Sums of squares for the gap of a spin-2 chain with a deformed double valence bond

On an infinite chain with the spin-2 states |2⟩, |1⟩, |0⟩, |−1⟩, |−2⟩, Ω has amplitudes ⋯A(s₁)A(s₂)⋯, where
A(2) = [[0,0,2], [0,0,0], [0,0,0]]
A(1) = [[0,1,0], [0,0,−1], [0,0,0]]
A(0) = [[1,0,0], [0,−2,0], [0,0,1]]
A(−1) = [[0,0,0], [−1,0,0], [0,1,0]]
A(−2) = [[0,0,0], [0,0,0], [1,0,0]]
In H = Σhᵢ, each h projects 2 adjacent sites on the kernel of their density matrix in Ω. Bound the bulk gap Δ.

All bounds are rounded outwards (lower ones down, upper ones up). The percentage after “at least” comes from the printed bounds, and is rounded down.

The entries of A(s₁)A(s₂) give the 2-site states that occur in Ω:
(1,1): 2|2,−2⟩ − |1,−1⟩ + |0,0⟩
(1,2): 2|2,−1⟩ − 2|1,0⟩ + |0,1⟩
(1,3): 2|2,0⟩ − |1,1⟩ + 2|0,2⟩
(2,1): −|1,−2⟩ + 2|0,−1⟩ − |−1,0⟩
(2,2): −|1,−1⟩ + 4|0,0⟩ − |−1,1⟩
(2,3): −|1,0⟩ + 2|0,1⟩ − 2|−1,2⟩
(3,1): |0,−2⟩ − |−1,−1⟩ + |−2,0⟩
(3,2): |0,−1⟩ − 2|−1,0⟩ + |−2,1⟩
(3,3): |0,0⟩ − |−1,1⟩ + 2|−2,2⟩
They span 9 of 25 dimensions. Products of length 2 span all 3×3 matrices and 3 sites have exactly 9 zero-energy states. So on any longer stretch those differ only by their end indices, and Ω is the infinite chain's only one. The range of h, split into the parts P that it does not mix, is the orthogonal complement, spanned by these orthogonal vectors (squared norms in brackets):
P₁: φ₁ = |2,2⟩ (1); φ₂ = |2,1⟩ (1); φ₃ = |1,2⟩ (1); φ₄ = |−1,−2⟩ (1); φ₅ = |−2,−1⟩ (1); φ₆ = |−2,−2⟩ (1)
P₂: φ₇ = |2,0⟩ − |0,2⟩ (2); φ₈ = |2,0⟩ + 4|1,1⟩ + |0,2⟩ (18)
P₃: φ₉ = 2|2,−1⟩ + 2|1,0⟩ − |−1,2⟩ (9); φ₁₀ = |2,−1⟩ − 8|1,0⟩ − 18|0,1⟩ − 14|−1,2⟩ (585)
P₄: φ₁₁ = |2,−2⟩ + 2|1,−1⟩ − 2|−1,1⟩ − |−2,2⟩ (10); φ₁₂ = |2,−2⟩ + 4|1,−1⟩ + 2|0,0⟩ + 4|−1,1⟩ + |−2,2⟩ (38)
P₅: φ₁₃ = |1,−2⟩ + |0,−1⟩ + |−1,0⟩ + |−2,1⟩ (4); φ₁₄ = 3|1,−2⟩ + |0,−1⟩ − |−1,0⟩ − 3|−2,1⟩ (20)
P₆: φ₁₅ = |0,−2⟩ + |−1,−1⟩ (2); φ₁₆ = |0,−2⟩ − |−1,−1⟩ − 2|−2,0⟩ (6)

The transfer map E(X) = ΣA(s)XA(s)ᵀ is [[1,1,4], [1,4,1], [1,1,1]] on X₁₁,X₂₂,X₃₃, [[−2,−1], [−1,−2]] on X₁₂,X₂₃ (likewise transposed) and 1 on X₁₃ (likewise transposed). From (x + 3)²(x + 1)²(x − 1)²(x³ − 6x² + 3x + 9) = 0 its top eigenvalue is λ = 5.054, with left eigenvector L = diag(1, 2.461, 1.594) and right R = diag(1, 1.544, 0.6275). The next in modulus is −3, so the correlation length is 1.92.

Upper bound. Superpose, with phases zˣ = e^(ikx), the states in which site x has B in place of A, where B(2) = 0, B(1) = 0, B(0) = 2e₁₂, B(−1) = e₁₁ − 2e₂₂ − e₃₃, B(−2) = −2e₂₁ in matrix units eᵢⱼ. A term of H feels only the copies with B under it, and each φ with N ≠ 0 contributes (from unrounded λ, L and R, here and below):
φ | N = ⟨φ|BA + zAB⟩ | tr(N†LNR)/‖φ‖²
φ₄ | (−1−2z)e₃₁ | 7.9679 + 6.3743 cos k
φ₅ | ze₃₁ | 1.5936
φ₉ | (−2−4z)e₁₃ | 1.3945 + 1.1156 cos k
φ₁₀ | (8−2z)e₁₃ | 0.072942 − 0.034326 cos k
φ₁₁ | (−2−4z)e₁₂ + 2ze₂₃ | 3.7056 + 2.4704 cos k
φ₁₂ | (−4−4z)e₁₂ + (4+4z)e₂₃ | 2.6004 + 2.6004 cos k
φ₁₃ | (−1−z)e₁₁ + (2+2z)e₂₂ + (−1−z)e₃₃ | 8.5981 + 8.5981 cos k
φ₁₄ | (−3−5z)e₁₁ + (2+6z)e₂₂ + (1−z)e₃₃ | 9.3981 + 5.9589 cos k
φ₁₅ | (2+3z)e₂₁ + (−1−2z)e₃₂ | 22.145 + 19.684 cos k
φ₁₆ | (2+5z)e₂₁ + (1−2z)e₃₂ | 13.943 + 6.5613 cos k
The sum 71.42 + 53.33 cos k, over λ²tr(LR) = 148.1, is the energy per site: 0.1221 at k = π. Copies 0,1,2,3 sites apart overlap by 1.13, −0.281, 0.143, −0.0801, and the Fourier sum of all overlaps is the squared norm per site, 2.368. So Δ ≤ 0.0516. The single mode Σₓe^(ikx)(Oₓ − ⟨O⟩)Ω with O = |0⟩⟨1| and k = π gives 0.138. Optimizing B on 1, 2, 3 sites (36, 180, 900 parameters, 6 s) gives Δ ≤ 0.0505, 0.0407, 0.0389 at k = π.

Lower bounds. Let εₘ be the least nonzero level of m consecutive terms with open ends. Terms more than 1 apart commute, so their products are ≥ 0, and ‖h‖ ≤ 1. Squaring the block and adding its translates, as Knabe did, then gives Δ ≥ (mεₘ − 1)/(m − 1), which no length below makes positive. More flexibly, a semidefinite program makes Σᵢⱼhᵢhⱼ/(m − |i − j|) − γΣhᵢ/m + Y⊗1 − 1⊗Y ≥ 0 on the block, where Y acts on the excited states of m − 1 terms, within each class of strings that they connect. Over all translates Y cancels and only distant products are missing, so H² ≥ γH and Δ ≥ γ.
m | largest matrix | εₘ ≥ | unknowns in Y | γ | seconds
2 | 19 | 0.0598 | 21 | fails (≈ −0.80) | 0.06
3 | 85 | 0.0648 | 768 | fails (≈ −0.056) | 1
4 | 381 | 0.0612 | – | not run | 0.7

So Δ ≤ 0.0389, and none of these lower bounds is positive. The level ε₄ exceeds Δ by at least 57%. A ring of 6 sites has gap 0.0325 (uncertified).